Energy bounds for the spin-½ XXZ chain with copper-mean bonds

An infinite chain has spins Sₙ of length ½ (ħ = 1). A bond of type A adds −0.5 (SˣₙSˣₙ₊₁ + SʸₙSʸₙ₊₁) − 0.25 SᶻₙSᶻₙ₊₁ to H, and one of type B adds SˣₙSˣₙ₊₁ + SʸₙSʸₙ₊₁ + 0.5 SᶻₙSᶻₙ₊₁. The letters are those of the infinite word that A → ABB, B → A generates. Bound the ground-state energy per site, e.

Bounds are rounded outwards (lower ones down, upper ones up). Gaps come from the printed bounds.

The word begins ABBAAABBABBABBAAABBAAABB. The letter counts transform by [[1, 1], [2, 0]], with leading eigenvalue 2, so A and B have frequencies 1/2 and 1/2. Counting longer words in the substituted ones gives theirs likewise. Share each term equally among the windows of three spins that hold it. H is the sum of the windows' operators, so e is at least the mean of their lowest levels.

bonds | frequency | operator | lowest level
AA | 1/4 | −0.25 (Sˣ₁Sˣ₂ + Sʸ₁Sʸ₂) − 0.125 Sᶻ₁Sᶻ₂ − 0.25 (Sˣ₂Sˣ₃ + Sʸ₂Sʸ₃) − 0.125 Sᶻ₂Sᶻ₃ | (1 − √33)/32 ≈ −0.1483
AB | 1/4 | −0.25 (Sˣ₁Sˣ₂ + Sʸ₁Sʸ₂) − 0.125 Sᶻ₁Sᶻ₂ + 0.5 (Sˣ₂Sˣ₃ + Sʸ₂Sʸ₃) + 0.25 Sᶻ₂Sᶻ₃ | −0.3312
BA | 1/4 | 0.5 (Sˣ₁Sˣ₂ + Sʸ₁Sʸ₂) + 0.25 Sᶻ₁Sᶻ₂ − 0.25 (Sˣ₂Sˣ₃ + Sʸ₂Sʸ₃) − 0.125 Sᶻ₂Sᶻ₃ | −0.3312
BB | 1/4 | 0.5 (Sˣ₁Sˣ₂ + Sʸ₁Sʸ₂) + 0.25 Sᶻ₁Sᶻ₂ + 0.5 (Sˣ₂Sˣ₃ + Sʸ₂Sʸ₃) + 0.25 Sᶻ₂Sᶻ₃ | −(1 + √33)/16 ≈ −0.4215

So e ≥ −0.3081.

On four spins equal shares give −0.3075. Shares may depend on the word, if they still add up along the chain. These optimized and rounded ones do better:

bonds | frequency | operator | lowest level
AAA | 1/8 | 0.08 Sᶻ₁Sᶻ₂ − 0.5 (Sˣ₂Sˣ₃ + Sʸ₂Sʸ₃) − 0.42 Sᶻ₂Sᶻ₃ + 0.09 Sᶻ₃Sᶻ₄ | −0.1486
AAB | 1/8 | 0.08 Sᶻ₁Sᶻ₂ − 0.5 (Sˣ₂Sˣ₃ + Sʸ₂Sʸ₃) − 0.34 Sᶻ₂Sᶻ₃ + 0.02 (Sˣ₃Sˣ₄ + Sʸ₃Sʸ₄) + 0.26 Sᶻ₃Sᶻ₄ | −0.1838
ABB | 1/4 | 0.5 (Sˣ₂Sˣ₃ + Sʸ₂Sʸ₃) + 0.12 Sᶻ₂Sᶻ₃ + 0.48 (Sˣ₃Sˣ₄ + Sʸ₃Sʸ₄) + 0.12 Sᶻ₃Sᶻ₄ | −(3 + 11√10)/100 ≈ −0.3779
BAA | 1/8 | 0.02 (Sˣ₁Sˣ₂ + Sʸ₁Sʸ₂) + 0.26 Sᶻ₁Sᶻ₂ − 0.5 (Sˣ₂Sˣ₃ + Sʸ₂Sʸ₃) − 0.32 Sᶻ₂Sᶻ₃ + 0.09 Sᶻ₃Sᶻ₄ | −0.1881
BAB | 1/8 | 0.02 (Sˣ₁Sˣ₂ + Sʸ₁Sʸ₂) + 0.26 Sᶻ₁Sᶻ₂ − 0.5 (Sˣ₂Sˣ₃ + Sʸ₂Sʸ₃) − 0.24 Sᶻ₂Sᶻ₃ + 0.02 (Sˣ₃Sˣ₄ + Sʸ₃Sʸ₄) + 0.26 Sᶻ₃Sᶻ₄ | −0.2293
BBA | 1/4 | 0.48 (Sˣ₁Sˣ₂ + Sʸ₁Sʸ₂) + 0.12 Sᶻ₁Sᶻ₂ + 0.5 (Sˣ₂Sˣ₃ + Sʸ₂Sʸ₃) + 0.12 Sᶻ₂Sᶻ₃ − 0.01 Sᶻ₃Sᶻ₄ | −0.3792

So e ≥ −0.2830.

From above, cut the chain into blocks in symmetrized ground states, so that cut bonds average to zero. For example, open blocks have ground energies −0.188 for A, −0.625 for B, −0.455 for AAA, −0.845 for AAB, −0.991 for ABB and −1.271 for BAB. Optimized cuts give e ≤ −0.203 for blocks of up to 2 spins, −0.244 for 4, −0.251 for 6, −0.256 for 8, −0.257 for 10, −0.2588 for 12 and −0.2599 for 14. With up to six, the main blocks are BBABB (38% of the spins), ABBAA (19%) and AABBA (14%). After 10 substitutions A and B become blocks of 1365 and 683 spins that tile the chain with the frequencies of A and B. On them, matrix-product states of bond dimension 16 have energies of at most −361.85 and −181.08, so the mean energy over the mean length gives e ≤ −0.2651.

In the optimized lower bounds below, each window may pass to the next any operator on their common spins, which can beat the shares printed above. A gap is the distance to −0.2651, as a fraction of |e| ≈ 0.2651.

spins | words | equal shares | gap | optimized | gap | time
3 | 4 | −0.3081 | 16% | −0.3081 | 16% | 0.09 s
4 | 6 | −0.3075 | 16% | −0.283 | 6.8% | 0.2 s
5 | 7 | −0.290 | 9.4% | −0.2717 | 2.5% | 0.4 s
6 | 8 | −0.290 | 9.4% | −0.2716 | 2.5% | 0.9 s
7 | 10 | −0.283 | 6.8% | −0.2687 | 1.4% | 9 s

Hence −0.2687 ≤ e ≤ −0.2651. The lower bound comes from the optimized windows of seven spins in this table, by a separate certificate that is not printed.